Checking a proposed bound for an Ising model with transverse fields on some sites on an open chain of four sites

Each site has a spin ½ with Pauli matrices X, Y, Z, and a string is a product of these. A bound on the lowest eigenvalue E₀ is claimed by adding the numbered lines. Is the proof sound, and is the claim true?
  (a) H = −4Z₁Z₂ − Z₂Z₃ − 4Z₃Z₄ − 2X₁ − X₃ − 2X₄
    (1) −2X₁ − Z₁Z₂ ≥ −√5, as these anticommute
    (2) −X₃ − Z₂Z₃ ≥ −√2, as these anticommute
    (3) −2X₄ − 4Z₃Z₄ ≥ −2√5, as these anticommute
    Claim: E₀ ≥ −√2 − 3√5
  (b) H = −2Z₁Z₂ − Z₂Z₃ − 2Z₃Z₄ − 4X₁ − 2X₂ − 3X₃
    (1) −4X₁ − 2Z₁Z₂ ≥ −2√5, as these anticommute
    (2) −2X₂ − Z₂Z₃ ≥ −√5, as these anticommute
    (3) −3X₃ − 2Z₃Z₄ ≥ −√13, as these anticommute
    Claim: E₀ ≥ −3√5 − √13
  (c) H = −2Z₁Z₂ − Z₂Z₃ − Z₃Z₄ − 2X₂ − 2X₃ − 2X₄
    (1) −2X₂ − 2Z₁Z₂ ≥ −2√2, as these anticommute
    (2) −Z₂Z₃ ≥ −1
    (3) −2X₃ − 2X₄ − Z₃Z₄ ≥ −3, as these anticommute
    Claim: E₀ ≥ −4 − 2√2
  (d) H = 3Z₁Z₂ + 3Z₂Z₃ + 3Z₃Z₄ − 2X₁ − X₂ − 3X₄
    (1) −X₁ + 3Z₁Z₂ ≥ −√10, as these anticommute
    (2) −X₂ + 3Z₂Z₃ ≥ −√10, as these anticommute
    (3) −3X₄ + 3Z₃Z₄ ≥ −3√2, as these anticommute
    Claim: E₀ ≥ −3√2 − 2√10

Proved bounds are rounded outwards (lower ones down, upper ones up). Percentages come from the rounded numbers as printed.

(a) Line by line:
(1) (−2X₁ − Z₁Z₂)² = 5, so the minimum is −√5.
(2) (−X₃ − Z₂Z₃)² = 2, so the minimum is −√2.
(3) (−2X₄ − 4Z₃Z₄)² = 20, so the minimum is −2√5.
The left sides add up to H − (−3Z₁Z₂), not to H. With the missing term bounded by its size, the argument proves only E₀ ≥ −√5 − √2 − 2√5 − 3 = −3 − √2 − 3√5 ≥ −11.1225, against the claimed −√2 − 3√5 ≈ −8.1224.

For an upper bound, take these blocks side by side (unnormalized, with Z = 1 on ↑):
  4|↑↑⟩ + |↓↑⟩ on sites 1 and 2, with ⟨X₁⟩ = 8/17, ⟨Z₂⟩ = 1, ⟨Z₁Z₂⟩ = 15/17
  7|↑↑⟩ + 2|↑↓⟩ + |↓↑⟩ + |↓↓⟩ on sites 3 and 4, with ⟨X₃⟩ = 18/55, ⟨Z₃⟩ = 51/55, ⟨X₄⟩ = 6/11, ⟨Z₃Z₄⟩ = 9/11
A term's mean is the product of its parts' means in the blocks. This gives ⟨H⟩ = −4·(15/17) − 51/55 − 4·(9/11) − 2·(8/17) − 18/55 − 2·(6/11) = −9433/935 ≤ −10.0887. That is below the claimed bound, so the claim is false.

Hence −11.1225 ≤ E₀ ≤ −10.0887, a gap of 10% of the trial energy's depth below the spectrum's mean (at 0). Numerically (uncertified) E₀ ≈ −10.1111, so the lower bound has 98% of the slack.

(b) Line by line:
(1) (−4X₁ − 2Z₁Z₂)² = 20, so the minimum is −2√5.
(2) (−2X₂ − Z₂Z₃)² = 5, so the minimum is −√5.
(3) (−3X₃ − 2Z₃Z₄)² = 13, so the minimum is −√13.
The left sides add up to H. So the proof is sound, and E₀ ≥ −3√5 − √13 ≥ −10.3138.

For an upper bound, take these blocks side by side:
  6|↑↑⟩ + 3|↑↓⟩ + 4|↓↑⟩ + 4|↓↓⟩ on sites 1 and 2, with ⟨X₁⟩ = 72/77, ⟨X₂⟩ = 68/77, ⟨Z₂⟩ = ⟨Z₁Z₂⟩ = 27/77
  2|↑↑⟩ + |↓↑⟩ on sites 3 and 4, with ⟨X₃⟩ = 4/5, ⟨Z₃⟩ = ⟨Z₃Z₄⟩ = 3/5
This gives ⟨H⟩ = −2·(27/77) − (27/77)·(3/5) − 2·(3/5) − 4·(72/77) − 2·(68/77) − 3·(4/5) = −551/55 ≤ −10.0181.

Hence −10.3138 ≤ E₀ ≤ −10.0181, a gap of 3.0% of the trial energy's depth below the spectrum's mean (at 0). Numerically E₀ ≈ −10.0755, so the lower bound has 81% of the slack.

(c) Line by line:
(1) (−2X₂ − 2Z₁Z₂)² = 8, so the minimum is −2√2.
(2) (−Z₂Z₃)² = 1, so the minimum is −1.
(3) X₃ and X₄ commute, and leave the cross term 2(−2X₃)(−2X₄) = 8X₃X₄. The square is 9 + 8X₃X₄, so the minimum is −√17, not −3.
The left sides add up to H. With line (3) corrected, the argument proves only E₀ ≥ −2√2 − 1 − √17 = −1 − 2√2 − √17 ≥ −7.9516, against the claimed −4 − 2√2 ≈ −6.8284.

For an upper bound, start from the uniform mixture with Z₁Z₂ = X₃ = X₄ = 1. With c = cos θ and s = sin θ, U = exp(iθG/2) has U†PU = cP + i·sPG if P anticommutes with G. Apply U in turn for
  G = Z₁Y₂, c₁ = 21/29, s₁ = −20/29
  G = Z₂Y₃, c₂ = 24/25, s₂ = 7/25
  G = Z₃Y₄, c₃ = 24/25, s₃ = 7/25
Only products of the fixed strings have nonzero means in the starting state, so ⟨Z₁Z₂⟩ = c₁ = 21/29, ⟨Z₂Z₃⟩ = s₂ = 7/25, ⟨Z₃Z₄⟩ = s₃ = 7/25, ⟨X₂⟩ = −s₁c₂ = 96/145, ⟨X₃⟩ = c₂c₃ = 576/625, ⟨X₄⟩ = c₃ = 24/25. This gives ⟨H⟩ = −2·(21/29) − 7/25 − 7/25 − 2·(96/145) − 2·(576/625) − 2·(24/25) ≤ −7.0956. That is below the claimed bound, so the claim is false.

Hence −7.9516 ≤ E₀ ≤ −7.0956, a gap of 12% of the trial energy's depth below the spectrum's mean (at 0). Numerically E₀ ≈ −7.1344, so the lower bound has 95% of the slack.

(d) Line by line:
(1) (−X₁ + 3Z₁Z₂)² = 10, so the minimum is −√10.
(2) (−X₂ + 3Z₂Z₃)² = 10, so the minimum is −√10.
(3) (−3X₄ + 3Z₃Z₄)² = 18, so the minimum is −3√2.
The left sides add up to H − (−X₁), not to H. With the missing term bounded by its size, the argument proves only E₀ ≥ −√10 − √10 − 3√2 − 1 = −1 − 3√2 − 2√10 ≥ −11.5672, against the claimed −3√2 − 2√10 ≈ −10.5672.

For an upper bound, start from the uniform mixture with Z₁Z₂ = Z₂Z₃ = −1, X₄ = 1. Apply U in turn for
  G = Z₃Y₄, c₁ = 21/29, s₁ = −20/29
  G = Y₁Z₂, c₂ = 4/5, s₂ = 3/5
  G = Y₂Z₃, c₃ = 40/41, s₃ = 9/41
Then ⟨Z₁Z₂⟩ = −c₂c₃ = −32/41, ⟨Z₂Z₃⟩ = −c₃ = −40/41, ⟨Z₃Z₄⟩ = s₁ = −20/29, ⟨X₁⟩ = s₂ = 3/5, ⟨X₂⟩ = s₃ = 9/41, ⟨X₄⟩ = c₁ = 21/29. This gives ⟨H⟩ = 3·(−32/41) + 3·(−40/41) + 3·(−20/29) − 2·(3/5) − 9/41 − 3·(21/29) ≤ −10.9291. That is below the claimed bound, so the claim is false.

Hence −11.5672 ≤ E₀ ≤ −10.9291, a gap of 5.8% of the trial energy's depth below the spectrum's mean (at 0). Numerically E₀ ≈ −10.9508, so the lower bound has 97% of the slack.